Quantum bond vibrations in an acyclic C₁₄H₁₆²⁺ skeleton

In a Su–Schrieffer–Heeger model without Coulomb terms, 12 π electrons in all, each of spin ½, move on 14 carbon atoms, bonded along 1–2–3–4–5–6–7–8–9–10, 6–13–14, 7–12, 8–11. The one-electron matrix h has −t on each of the 13 bonds, and each t is the coordinate of its own untruncated oscillator, with the potential (t − 1)²/κ and the quantum ω. In units of an unstrained bond's hopping, κ = 0.6 and ω = 0.1. Enclose the ground energy E, counted from the free oscillators' zero-point energy.

Bounds are rounded outwards (lower ones down, upper ones up), and both terms of a bond's energy are rounded so as to lower it. The tables' gaps come from the printed numbers.

At t = 1, det(x + h) = (x − 1)²(x + 1)²(x¹⁰ − 11x⁸ + 40x⁶ − 53x⁴ + 16x² − 1). The occupied Hückel levels are −2.228, −1.796, −1.557, −1.000, −1.000, −0.551, which before rounding give −16.263. A Lewis structure that doubles 1–2, 3–4, 5–6, 7–12, 8–11, 9–10, at t = 1.6, gives E ≤ −6·2.6 = −15.6.

At any geometry the electrons' energy is at least −tr|X| − 2μ, with X = h − μ, and tr|X| ≤ tr(A + XA⁻¹X)/2 for every matrix A > 0. That is quadratic in the t's, so H lies above a set of softened harmonic oscillators. For μ = 0 and a diagonal A, each atom adds −A/2. A bond gains −ct², with c the mean of 1/A on its two atoms, and its ground energy is −c/(1 − κc) + (ω/2)(√(1 − κc) − 1).
A = 2, as in McClelland's bound, gives E ≥ −14·1 − 13(0.7143 + 0.0082) = −23.3925. Better, take A = 1.5 on the five atoms with one bond, 2 on the six atoms with two bonds and 2.4 on the three atoms with three bonds:
three bonds of type 1–2: c = 7/12, 1 − κc = 13/20, energy −0.8975 − 0.0097
two bonds of type 1–3: c = 13/24, 1 − κc = 27/40, energy −0.8025 − 0.009
three bonds of type 2–2: c = 1/2, 1 − κc = 7/10, energy −0.7143 − 0.0082
three bonds of type 2–3: c = 11/24, 1 − κc = 29/40, energy −0.6322 − 0.0075
two bonds of type 3–3: c = 5/12, 1 − κc = 3/4, energy −0.5556 − 0.0067
So E ≥ −(5·1.5 + 6·2 + 3·2.4)/2 − 3·0.9072 − 2·0.8115 − 3·0.7225 − 3·0.6397 − 2·0.5623 = −22.9058.

From above, relaxing the bonds to t = 1 + κp, with p the bond order, moves the levels to −2.94, −2.45, −2.16, −1.51, −1.46, −0.93, at an elastic cost of 3.341. From the unrounded levels, that determinant gives E ≤ −19.563, and mixing in states with one phonon and one electron–hole pair gives E ≤ −19.603 (20 ms). The unrounded levels' HOMO–LUMO gap goes from 0.260 to 0.546. The tables give upper minus lower bound relative to the upper bound's gain over Hückel, here 3.340. The choice A = |X|, with μ at the Fermi level, makes the inequality exact at one geometry. At the relaxed one its diagonal is 1.35, 1.94, 1.72, 1.84, 1.77, 2.02, 2.15, 2.14, 1.88, 1.46, 1.35, 1.31, 1.90, 1.40. The first two rows are worked above, and each later bound is a separate certificate with a full matrix A.
A | E ≥ | gap
a number | −23.3925 | 113%
by number of bonds | −22.9058 | 99%
|X| with every t ≈ 1.37 | no bound: the oscillators are unstable | undefined
|X| at the relaxed geometry | −19.811 | 6.2%
optimized (20 ms) | −19.793 | 5.7%

At the relaxed geometry the comparison potential touches the true one and is convex, so for classical nuclei that geometry is the global minimum (to 10⁻⁶ in energy). The optimized A leaves frequencies of 0.45, 0.50, 0.55, 0.55, 0.58, 0.61, 0.66, 0.72, 0.78, 0.80, 0.81, 0.83, 0.84 times ω. Against the determinant it loses 0.230, 5.9% of that in the potential's minimum and 94.1% in zero-point energy, while the phonon admixture gains 0.040. Uncertified:
bonds | Hückel p | relaxed t | mean t in the lower bound
1–2 | 0.75 | 1.46 | 1.46
2–3 | 0.60 | 1.36 | 1.34
3–4 | 0.55 | 1.31 | 1.32
4–5 | 0.71 | 1.45 | 1.43
5–6 | 0.47 | 1.26 | 1.28
6–7 | 0.49 | 1.29 | 1.28
6–13 | 0.52 | 1.30 | 1.29
7–8 | 0.38 | 1.20 | 1.21
7–12 | 0.72 | 1.46 | 1.45
8–9 | 0.41 | 1.21 | 1.22
8–11 | 0.81 | 1.53 | 1.49
9–10 | 0.90 | 1.56 | 1.54
13–14 | 0.80 | 1.49 | 1.49

one change | range of relaxed t | E ≥, relaxed A | E ≥, optimized A | E ≤ | gap
ω = 0.03 | as above | −19.638 | −19.636 | −19.576 | 1.8%
ω = 0.3 | as above | −20.306 | −20.193 | −19.670 | 15%
ω = 0.5 | as above | −20.801 | −20.550 | −19.726 | 24%
ω = 1 | as above | −22.039 | −21.349 | −19.833 | 42%
κ = 0.1 | 1.04 to 1.09 | −16.858 | −16.857 | −16.815 | 7.6%
κ = 0.2 | 1.07 to 1.18 | −17.450 | −17.447 | −17.370 | 7.0%
κ = 0.3 | 1.11 to 1.28 | −18.041 | −18.034 | −17.926 | 6.5%
κ = 1.2 | 1.34 to 2.15 | unstable | −23.332 | −22.997 | 5.0%
κ = 1.5 | 1.39 to 2.44 | unstable | −25.132 | −24.710 | 5.0%